Electrons at fillings 1/4, 4/11 and 4/5 of the n = 1 Landau level, in an inversion layer

Spin-polarized electrons on the infinite plane are confined to the n = 1 Landau level, with ν particles per flux quantum. Lengths are in magnetic lengths ℓ, and energies in e²/ℓ. The Coulomb law is averaged over a frozen Fang–Howard profile of density ∝ z² exp(−z/0.3). The pair potential v(r) has the transform v̂(k) = (2π/k)(8 + 2.7k + 0.27k²)/(8(1 + 0.3k)³). The level's form factor is F = 1 − (1/2)x, with x = k². We bound ε, the least interaction energy per particle less the uniform mean field, in this projected model.

Bounds are rounded outwards: lower ones and their terms down, and upper ones (the trial states' energies) up. Gaps and percentages come from the printed numbers.

The guiding centres Rⱼ have a structure factor s = ⟨|Σⱼ exp(ik·Rⱼ)|²⟩/N ≥ 0, averaged over angles and without the mean density's peak. Write x = k² and [f] = ∫s f exp(−x/2) dx. A particle has on average aₘ = 2ν − 2(−1)ᵐ + [Lₘ] ≥ 0 partners of relative angular momentum m, with Laguerre's Lₘ(x). The statistics make aₘ = 0 for even m. Pairs of holes can't be negative in number either, so aₘ ≥ 8 − 4/ν for odd m. With U = (1 − (1/2)x)² v̂/(4π), ε = ε₀ + [U]/2, where ε₀ = −½∫U exp(−x/2) dx = −0.325137, rounded down. Since s ≥ 0, any W ≤ U has [W] ≤ [U]. A certificate is a W whose moment the constraints bound from below. Interval arithmetic proves each inequality for all x > 0.

Those are the pair constraints. For three-fermion operators O, ⟨O†O + OO†⟩ ≥ 0 gives matrix conditions on the same unknowns. T2 is for a pair with odd m and a hole with angular momentum j about it, up to some m + j. Its diagonal is aₘ/4 + [ψ] ≥ 1, where ψ = 2(i!/(i + l)!) xˡ Lᵢ⁽ˡ⁾(x)² exp(−x/2), i = min(m, j) and l = |m − j|. T1 is for three particles, up to some total angular momentum, and starts with 3a₁ + a₃ ≥ 16 − 16/(3ν).

ν = 1/4. Use T2 for m = 1 and j = 2, with ψ = x(2 − x)² exp(−x/2).
W = 0.0352L₀ + 0.005225L₁ + 0.029L₂ + 0.0035L₃ + 0.0209ψ = 0.072925 − 0.073725x + 0.0395x²/2 − 0.0035x³/6 + 0.0209ψ ≤ U

x | 0.5 | 1 | 1.9 | 4 | 7.3 | 11.6 | 15
U | 0.2804 | 0.0780 | 0.0005 | 0.1105 | 0.4726 | 1.040 | 1.519
W | 0.0592 | 0.0310 | 0.0003 | 0.1019 | 0.4717 | 1.032 | 1.471

So [W] = 0.13185 − 0.14585ν + 0.0035a₃ + 0.0209(a₁/4 + [ψ] − 1), and ε ≥ −0.32514 + 0.04769 = −0.27745.

ν = 4/11. Use T2 for m = 1 and j = 2, with ψ = x(2 − x)² exp(−x/2). The optimum with pair constraints alone violates it, with a₁/4 + [ψ] = 0.740.
W = 0.035L₀ + 0.005525L₁ + 0.0286L₂ + 0.0033L₃ + 0.0221ψ = 0.072425 − 0.072625x + 0.0385x²/2 − 0.0033x³/6 + 0.0221ψ ≤ U

x | 0.5 | 1 | 1.9 | 4 | 6.8 | 12.8
U | 0.2804 | 0.0780 | 0.0005 | 0.1105 | 0.4115 | 1.207
W | 0.0602 | 0.0319 | 0.0003 | 0.1026 | 0.4113 | 1.198

So [W] = 0.13165 − 0.14485ν + 0.0033a₃ + 0.0221(a₁/4 + [ψ] − 1), and ε ≥ −0.32514 + 0.03948 = −0.28566.

ν = 4/5.
W = 0.1212L₀ + 0.0518L₁ + 0.069L₂ + 0.0263L₃ + 0.009L₄ + 0.0026L₅ = 0.2799 − 0.3177x + 0.2279x²/2 − 0.0883x³/6 + 0.022x⁴/24 − 0.0026x⁵/120 ≤ U

x | 0.5 | 1 | 1.5 | 2 | 4 | 5.7 | 10 | 13.8
U | 0.2804 | 0.0780 | 0.0146 | 0 | 0.1105 | 0.2833 | 0.8221 | 1.348
W | 0.1478 | 0.0623 | 0.0145 | −0.0035 | 0.1029 | 0.2831 | 0.7812 | 1.321

So [W] = 0.03126 + 0.0518(a₁ − 3) + 0.0263(a₃ − 3) + 0.0026(a₅ − 3), and ε ≥ −0.325137 + 0.015630 = −0.309507.

Upper bounds come from Hartree–Fock states. Uniform occupation gives νε₀, and each density wave adds its direct energy less its exchange.

State | ν = 1/4 | ν = 4/11 | ν = 4/5
uniform occupation | −0.0812 | −0.1182 | −0.26010
stripes | −0.2266 (period 5.3) | −0.2484 (period 5.1) | −0.29714 (period 5.5)
triangular Wigner crystal | −0.2505 | −0.2564 | −0.30476 (of holes)
triangular crystal of 2-particle bubbles | −0.2268 | −0.2571 | −0.29423 (of holes)
triangular crystal of 3-particle bubbles | −0.1819 | −0.2375 | –

Optimized lower bounds follow, first from the pair constraints up to a given m, and last with one group of them left out.

Constraints | ν = 1/4 | ν = 4/11 | ν = 4/5 | Time
s ≥ 0 alone | −0.3252 | −0.3252 | −0.32514 | –
m ≤ 1 | −0.3252 | −0.3252 | −0.32514 | 0.03 s
m ≤ 3 | −0.2785 | −0.2884 | −0.31174 | 0.04 s
m ≤ 5 | −0.2745 | −0.2880 | −0.30946 | 0.05 s
m ≤ 7 | −0.2745 | −0.2875 | −0.30910 | 0.06 s
m ≤ 11 | −0.2741 | −0.2874 | −0.30909 | 0.08 s
m ≤ 15 | −0.2738 | −0.2874 | −0.30904 | 0.1 s
m ≤ 19 | −0.2737 | −0.2874 | −0.30899 | 0.1 s
pairs and T1 to 15 | −0.2737 | −0.2870 | −0.30899 | 0.2 s
pairs and T2 to 4 | −0.2737 | −0.2855 | −0.30899 | 0.1 s
pairs and T2 to 10 | −0.2722 | −0.2805 | −0.30888 | 0.6 s
pairs and T1 to 15 and T2 to 16 | −0.2687 | −0.2778 | −0.30854 | 1.3 s
m ≤ 19 without the statistics' zeros | −0.2741 | −0.2876 | −0.30903 | –
m ≤ 19 without aₘ ≥ 0 | −0.2860 | −0.2919 | −0.30899 | –
m ≤ 19 without hole pairs | – | – | −0.31469 | –

With gaps relative to the best trial state's gain over uniform occupation:
At ν = 1/4, −0.2687 ≤ ε ≤ −0.2505 (11%); T1 and T2 close 22% of the gap that pairs leave.
At ν = 4/11, −0.2778 ≤ ε ≤ −0.2571 (15%); T1 and T2 close 32% of the gap that pairs leave.
At ν = 4/5, −0.30854 ≤ ε ≤ −0.30476 (8.5%); T1 and T2 close 11% of the gap that pairs leave.

The first amplitudes at the relaxations' optima are uncertified, and 0 means under 0.0005.

m | 1 | 3 | 5 | 7
pseudopotential Vₘ | 0.387 | 0.297 | 0.227 | 0.191
ν = 1/4: aₘ with pair constraints | 0 | 0 | 0.60 | 5.27
with T1 and T2 | 0 | 0 | 2.33 | 0.98
in the best trial state | 0.06 | 0.54 | 1.42 | 1.78
ν = 4/11: aₘ with pair constraints | 0.37 | 0 | 5.00 | 1.72
with T1 and T2 | 0.78 | 0.16 | 2.88 | 1.61
in the best trial state | 1.07 | 0.58 | 1.37 | 1.85
ν = 4/5: aₘ with pair constraints | 3.00 | 3.00 | 3.00 | 3.21
with T1 and T2 | 3.00 | 3.00 | 3.08 | 3.29
in the best trial state | 3.00 | 3.04 | 3.18 | 3.35